Low levels of an ion with a frozen exponential core, bounded by tangent power laws

In the continuum in three dimensions, H = −½∇² + V(r) in atomic units, with V(r) = −2/r − 2(1/r + 1)e^(−2r). A level (n,ℓ) has n radial nodes and angular momentum ℓ. Bound (0,0), (0,1), (0,2), (1,1), (0,3), (1,2), (0,4), (2,1) and (3,0), with errors relative to each level's binding energy.

Bounds are rounded outwards (lower ones down, upper ones up). Errors and gaps come from the printed numbers.

Here V′ = 2/r² + (2/r² + 4/r + 4)e^(−2r) is positive, and V″ = (−4/r³ − 8/r² − 8/r − 8)e^(−2r) − 4/r³. If V is a convex function of h(r), each tangent c + a h lies below V and bounds every level from below, by min–max. Concavity gives upper bounds. Any contact radius t is valid. The tables round the best t, and give the tangent's a and c, the level in the potential a h, and the bound that results. Errors are measured from the middle of the node count's intervals, in the last table.

For h = −1/r, rV″ + 2V′ = −8r e^(−2r) is negative, so V is concave in h. Then a = 2 + (2 + 4t + 4t²)e^(−2t) and c = (2 + 4t)e^(−2t). The Coulomb levels give E ≤ c − 0.5a²/N², with N = n + ℓ + 1. This is best where t³V′ = 2t + (2t + 4t² + 4t³)e^(−2t) equals N².
level | N | t | a | c | level of a h | upper | error
(0,0) | 1 | 0.25 | 3.97122 | 1.8196 | −7.8853 | −6.065 | 1.3%
(0,1) | 2 | 1.33 | 3.0069 | 0.5120 | −1.1302 | −0.618 | 16%
(0,2) | 3 | 4.5 | 2.01246 | 0.00247 | −0.22500 | −0.2225 | 2.6%
(1,1) | 3 | 4.5 | 2.0125 | 0.0025 | −0.2250 | −0.222 | 18%
(0,3) | 4 | 8 | 2.00003 | 0.000004 | −0.125004 | −0.12500 | 0.12%
(1,2) | 4 | 8 | 2.00003 | 0.000004 | −0.125004 | −0.1250 | 2.5%
(0,4) | 5 | 12.5 | 2.00000001 | 0.000000001 | −0.080000001 | −0.0800000 | 0.0033%
(2,1) | 4 | 8 | 2.00003 | 0.000004 | −0.125004 | −0.125 | 13%
(3,0) | 4 | 8 | 2.00003 | 0.000004 | −0.125004 | −0.125 | 20%

For h = −1/r^(3/2), rV″ + 5V′/2 = 1/r² + (1/r² + 2/r + 2 − 8r)e^(−2r) is positive, so V is convex in h. Then a = 4√t/3 + 4√t (1 + 2t + 2t²)e^(−2t)/3 and c = 2(−1 + t + 4t²)e^(−2t)/(3t) − 2/(3t). By scaling, E ≥ c + 0.5ε(2a)⁴, where ε is a node-count bound for −∇² − 1/r^(3/2).
level | ε | t | a | c | level of a h | lower | error
(0,0) | −0.29863 | 0.177 | 1.1187 | −5.611 | −3.742 | −9.36 | 52%
(0,1) | −0.0026538 | 1.03 | 2.2469 | −0.2947 | −0.5411 | −0.836 | 14%
(0,2) | −0.00019705 | 4 | 2.7033 | −0.1629 | −0.0842 | −0.248 | 8.5%
(1,1) | −0.00043492 | 2.9 | 2.43296 | −0.20515 | −0.12191 | −0.328 | 21%
(0,3) | −0.000032362 | 7.4 | 3.62723 | −0.09008 | −0.04482 | −0.1349 | 7.8%
(1,2) | −0.000055882 | 6.2 | 3.321 | −0.1075 | −0.0544 | −0.162 | 26%
(0,4) | −0.0000080925 | 11.8 | 4.580 | −0.05650 | −0.02849 | −0.0850 | 6.2%
(2,1) | −0.00011355 | 4.9 | 2.961 | −0.1353 | −0.0698 | −0.206 | 43%
(3,0) | −0.00030303 | 3.4 | 2.543 | −0.1855 | −0.1014 | −0.287 | 83%

From below, V ≥ −4/r gives E ≥ −8/N²: −8.00 for (0,0), −2.00 for (0,1), −0.889 for (0,2), −0.889 for (1,1), −0.500 for (0,3), −0.500 for (1,2), −0.320 for (0,4), −0.500 for (2,1) and −0.500 for (3,0).

A validated node count gives the true levels. They are shown with the gap between the best bounds above, the uncertified mean radius, and the local power 1 + rV″/V′ there:
level | E between | envelope gap | ⟨r⟩ | power
(0,0) | −6.1463 and −6.1462 | 31% | 0.383 | −1.05
(0,1) | −0.7342 and −0.7341 | 30% | 1.67 | −1.49
(0,2) | −0.22849 and −0.22848 | 11% | 5.00 | −1.02
(1,1) | −0.2719 and −0.2718 | 39% | 5.08 | −1.02
(0,3) | −0.125146 and −0.125145 | 7.9% | 8.98 | −1.00
(1,2) | −0.12817 and −0.12816 | 29% | 10.2 | −1.00
(0,4) | −0.08000268 and −0.08000267 | 6.2% | 13.7 | −1.00
(2,1) | −0.1445 and −0.1444 | 56% | 9.93 | −1.00
(3,0) | −0.1565 and −0.1564 | 104% | 9.62 | −1.00

Of the eight steps between these levels in order of energy, the envelopes prove (0,0) < (0,1), (0,1) < (1,1) and (0,3) < (0,4). Concavity in −1/r itself (Baumgartner–Grosse–Martin) puts (1,1) below (0,2), (1,2) below (0,3), (2,1) below (1,2) and (3,0) below (2,1), in fact by 0.043, 0.0030, 0.016 and 0.012.